A one-dimensional cluster A₃BC with contact forces

The real line holds three bosons A of mass 1, one particle B of mass 1 and a fixed centre C. H = Σpᵢ²/2mᵢ + Σgᵢⱼδ(xᵢ − xⱼ) over ten pairs (ħ = 1), where g(AA) = 2, g(AB) = −1, g(AC) = −2 and g(BC) = −3. Is A₃BC stable, and where is the bottom E of its spectrum?

Decimal bounds, including those on the margin of stability, are rounded outwards (lower ones down, upper ones up). Percentages come from the printed bounds.

A pair of reduced mass μ has the cusp exp(−κ|x|), with κ = −μg: κ(AA) = −2 × 1/2 = −1, κ(AB) = 1 × 1/2 = 1/2, κ(AC) = 2 × 1 = 2 and κ(BC) = 3 × 1 = 3. So AB is bound at −½ × 1/2 × 1 = −1/4, AC is bound at −½ × 2 × 2 = −2 and BC is bound at −½ × 3 × 3 = −9/2.

Share each particle's kinetic energy equally among its attractive pairs (two for A, four for B), which then have reduced masses μ(AB) = 4/3, μ(AC) = 2 and μ(BC) = 4. Dropping the AA repulsion leaves E ≥ −Σμg²/2 = −32.

Barta: E is at least the least Hψ/ψ of any positive ψ. The product ψ of the ten cusps cancels every δ, and decays in each gap at the rate a = Σκ of the pairs spanning it. With vᵢ = −∂ᵢ ln ψ/mᵢ, the ten orderings up to reflection have
ordering | a | v | Hψ/ψ = −Σ½mv² | probability, rounded to sum to 1
AAABC | 1/2, 3, 15/2, 9 | −1/2, −5/2, −9/2, −3/2, 0 | −29/2 | 0.0114
AAACB | 1/2, 3, 15/2, 9/2 | −1/2, −5/2, −9/2, 0, 9/2 | −47/2 | 0.0227
AABAC | 1/2, 3, 11/2, 9 | −1/2, −5/2, −5/2, −7/2, 0 | −25/2 | 0.0155
AABCA | 1/2, 3, 11/2, 1/2 | −1/2, −5/2, −5/2, 0, 1/2 | −13/2 | 0.2789
AACAB | 1/2, 3, 4, 9/2 | −1/2, −5/2, 0, −1/2, 9/2 | −27/2 | 0.0426
AACBA | 1/2, 3, 4, 1/2 | −1/2, −5/2, 0, 7/2, 1/2 | −19/2 | 0.3835
ABAAC | 1/2, 4, 11/2, 9 | −1/2, −7/2, −3/2, −7/2, 0 | −27/2 | 0.0116
ABACA | 1/2, 4, 11/2, 1/2 | −1/2, −7/2, −3/2, 0, 1/2 | −15/2 | 0.2092
ACAAB | 1/2, 11/2, 4, 9/2 | −1/2, 0, 3/2, −1/2, 9/2 | −23/2 | 0.0233
BAAAC | 9/2, 4, 11/2, 9 | −9/2, 1/2, −3/2, −7/2, 0 | −35/2 | 0.0013
The least value, in AAACB, proves E ≥ −47/2 = −23.5000. The probabilities go as 1/Πa, and averaging with their unrounded values gives E ≤ −4327/484 ≤ −8.9400.

The v need not be a gradient. Squaring ∂ᵢ + mᵢvᵢ proves E ≥ −max Σ½mv² whenever the separation speeds of two neighbours, before and after their exchange, add up to at least −2g: −4 for AA, 2 for AB, 4 for AC and 6 for BC. The centre C keeps v = 0. The optimum rounds to this, with v reversed and negated in mirror images.
ordering | v | Σ½mv²
AAABC | 0, −1.32, −3.32, −2.81, 0 | 10.33045
AAACB | 0, −1.05, −3.05, 0, 3.19 | 10.29055
AABAC | −0.22, −2.22, −3.45, −1.96, 0 | 10.36045
AABCA | −0.65, −2.65, −3, 0, 2.04 | 10.3033
AACAB | −0.11, −2.11, 0, 0.95, 3.91 | 10.3274
AACBA | −0.65, −2.65, 0, 3, 2.04 | 10.3033
ABAAC | −1.25, −3.63, −0.4, −2.4, 0 | 10.3297
ABACA | −1.62, −3.7, −1.35, 0, 1.6 | 10.34845
ACAAB | −1.15, 0, 1.89, −0.11, 3.97 | 10.3338
BAAAC | −3.23, 1.15, −0.85, −2.85, 0 | 10.3002
In AACBA, for instance, AA has 2 × (−2) = −4, AC has 2.65 + 1.35 = 4 with ACABA, CB has 3 + 3 = 6 with AABCA and BA has −0.96 + 2.96 = 2 with AACAB. Hence E ≥ −10.36045.

For an upper bound, let the rate in a gap depend freely on the two groups that it separates: a = 1.1 for A–A₂BC, 3.9 for B–A₃C, 8.8 for C–A₃B, 3.4 for A₂–ABC, 4.5 for AB–A₂C, 6.2 for AC–A₂B and 6.6 for BC–A₃.
ordering | probability | v | Σ½mv² | contacts Σga
AAABC | 0.0269 | −1.1, −2.3, −3.2, −2.2, 0 | 10.79 | 2.2 + 6.8 − 6.6 − 26.4 = −24
AAACB | 0.0607 | −1.1, −2.3, −3.2, 0, 3.9 | 15.98 | 2.2 + 6.8 − 13.2 − 11.7 = −15.9
AABAC | 0.0286 | −1.1, −2.3, −2.8, −2.6, 0 | 10.55 | 2.2 − 3.4 − 6.2 − 17.6 = −25
AABCA | 0.2292 | −1.1, −2.3, −2.8, 0, 1.1 | 7.775 | 2.2 − 3.4 − 18.6 − 2.2 = −22
AACAB | 0.0891 | −1.1, −2.3, 0, 0.6, 3.9 | 11.04 | 2.2 − 6.8 − 9 − 3.9 = −17.5
AACBA | 0.3158 | −1.1, −2.3, 0, 3.4, 1.1 | 9.635 | 2.2 − 6.8 − 13.5 − 1.1 = −19.2
ABAAC | 0.0216 | −1.1, −3.4, −1.7, −2.6, 0 | 11.21 | −1.1 − 4.5 + 12.4 − 17.6 = −10.8
ABACA | 0.1732 | −1.1, −3.4, −1.7, 0, 1.1 | 8.435 | −1.1 − 4.5 − 12.4 − 2.2 = −20.2
ACAAB | 0.0488 | −1.1, 0, 1.7, 0.6, 3.9 | 9.835 | −2.2 − 12.4 + 9 − 3.9 = −9.5
BAAAC | 0.0061 | −3.9, −0.6, −1.7, −2.6, 0 | 12.61 | −3.9 + 9 + 12.4 − 17.6 = −0.1
The unrounded entries give E ≤ −9.5563, and sums of 3, 8 and 24 such functions, with identical particles told apart and then symmetrized, give −9.6773, −9.7431 and −9.7681 (4.5 s).

Against E ≤ −9.7681, relative gaps are 228% for shared kinetic energy, 141% for Barta and 5.6% for the unrounded v, whose bound is −10.3163 (30 ms). Dropping the AA repulsion lowers that to −14.813. Uncertified, the optimum's multipliers (and the trial state) give probability 0.235 (0.284) to AACBA, 0.188 (0.213) to AABCA and 0.117 (0.158) to ABACA, the trial state's three likeliest orderings, while ⟨δ⟩ is 0.30 (0.47) for AA, 1.15 (1.10) for AB, 1.51 (1.53) for AC and 3.29 (3.28) for BC.

The same bound on the fragments gives thresholds of at least −9.5558 for A + A₂BC, at least −7.9006 for A₂ + ABC, −9/2 for BC + A₃, at least −3.1672 for B + A₃C, at least −3.0278 for AB + A₂C, at least −2.4445 for AC + A₂B and at least −0.5736 for C + A₃B. So A₃BC is stable, by at least 0.2123, or about 2.2% of |E|.